O(8) quantum rotors on the tetragonal lattice

Each site of the infinite tetragonal lattice (square layers directly above one another) has a unit vector n with 8 components, whose squared angular momentum L² has levels l(l + 6). A site has 4 in-plane bonds and 2 interlayer bonds.
H = ½ Σ L_i² − 16 Σ_in-plane n_i·n_j − 4 Σ_interlayer n_i·n_j.
Bound the ground-state energy per site, e.

Bounds are rounded outwards (lower ones down, upper ones up). Gaps come from the printed bounds.

Write the coupling as −36n·γn, where the matrix γ has 2/9 on in-plane bonds and 1/18 on interlayer bonds. Then −1 ≤ γ ≤ 1, and dropping L² gives e ≥ −36. Next give each bond the share |γ_ij| of its ends' kinetic energy. Its ground state is rotation invariant, and there it is |γ_ij| times the pendulum L² − 72 cos θ, with cos θ = n_i·n_j, which is tridiagonal on the zonal harmonics C_l, since cos θ C_l = ((l + 6)C_(l+1) + l C_(l−1))/(2l + 6). Its off-diagonal entries are negative, so putting any positive numbers in place of the C_l bounds it by the least ratio of a row's value to its C_l. Successive ratios C_l/C_(l−1) = 0.529, 0.446, 0.378, 0.323, 0.28, 0.252, 0.307, 1, 1, … give at least −38.12. The shares add up to ½ per site, so e ≥ −19.060.

Completing a square gives L_i² ≥ div F_i − F_i² for any tangent field F_i. For a matrix B = b(γ), let F_i be the part of (Bn)_i tangent to the sphere, and s = n_i·(Bn)_i. Then L_i² ≥ 7(B_ii − s) + s² − (Bn)_i², and s² − 7s ≥ −49/4. What is left of H is a quadratic form in unit vectors, which its extreme eigenvalue bounds, so
e ≥ (7/2) tr b − 49/8 − ½ max(b² + 72γ),
with the trace taken per site and the maximum over −1 ≤ γ ≤ 1. Closed walks, with steps u = 2/9 and v = 1/18, give tr γ² = 4u² + 2v² = 11/54, tr γ⁴ = 36u⁴ + 48u²v² + 6v⁴ = 185/1944 and tr γ⁶ = 400u⁶ + 1080u⁴v² + 360u²v⁴ + 20v⁶ ≈ 0.0565, while tr γ = tr γ³ = tr γ⁵ = 0.
b = 7.1 − 5.07γ has tr b = 7.1 and b² + 72γ = 50.41 + 0.006γ + 25.7049γ² ≤ 76.121, so e ≥ −19.336.
b = 8.46 − 4.92γ − 2.65γ² has tr b ≈ 7.92019 and b² + 72γ = 71.5716 − 11.2464γ − 20.6316γ² + 26.076γ³ + 7.0225γ⁴ ≤ 72.799, so e ≥ −14.804.
b = 8.5 − 4.24γ − 2.23γ² − 1.5γ³ has tr b ≈ 8.04574 and b² + 72γ = 72.25 − 0.08γ − 19.9324γ² − 6.5896γ³ + 17.6929γ⁴ + 6.69γ⁵ + 2.25γ⁶ ≤ 72.281, so e ≥ −14.106.
The spherical model's b = √(72 − 72γ) has tr b ≥ 8.2168 by Gauss quadrature, so e ≥ −13.367, which is the spin-wave energy less 49/8.

From above, independent rotors with |ψ|² = exp(κ cos θ) have ⟨cos θ⟩ = m(κ) = I₄(κ)/I₃(κ) and energy (7/8)κm − 36m². At κ = 13, m = 0.758462 and e ≤ −12.082. If |ψ|² is the distribution of the directions of correlated Gaussian vectors, the bound is only −11.342.

The table collects the lower bounds, by the degree of b. Gaps to −12.082 are relative to the best trial state's |e|, 12.082.
method | e ≥ | gap | seconds
single bonds | −19.060 | 58% | –
degree 1 | −19.336 | 60% | 0.005
degree 2 | −14.804 | 23% | 0.009
degree 3 | −14.106 | 17% | 0.009
degree 5 | −13.578 | 12% | 0.02
degree 8 | −13.413 | 11% | 0.07
square root | −13.367 | 11% | 0.1
So −13.367 ≤ e ≤ −12.082. Second-order perturbation theory gives −(2 × 256 + 16)/56 ≈ −9.429, above a trial state. Spin waves give −36 + 7/2 × 8.217 ≈ −7.24, above a trial state.
The structure factor S(k) averages to n² = 1 over the zone. For k ≠ 0, reflection positivity caps each component's susceptibility at 1/ε, with ε = 72(1 − γ(k)), and its double commutator with H is 7/8. So S(k) ≤ ½√(56/ε), whose average is at most ½√56 × 0.136. The rest, at least 0.49, must sit at k = 0, which proves long-range order.

With N components, the coupling scaled as N(N − 1), and the better lower bound's gap relative to the size of the upper bound:
N | factor | e ≥ (bonds) | e ≥ (square root) | e ≤ | state | gap
2 | 1/28 | −0.754 | −0.635 | −0.543 | product | 17%
3 | 3/28 | −2.157 | −1.668 | −1.468 | product | 14%
5 | 5/14 | −6.94 | −5.04 | −4.51 | product | 12%
9 | 9/7 | −24.44 | −17.02 | −15.41 | product | 10%
16 | 30/7 | −80.51 | −54.84 | −50.58 | Gaussian | 8.4%
32 | 124/7 | −330.07 | −221.80 | −213.07 | Gaussian | 4.1%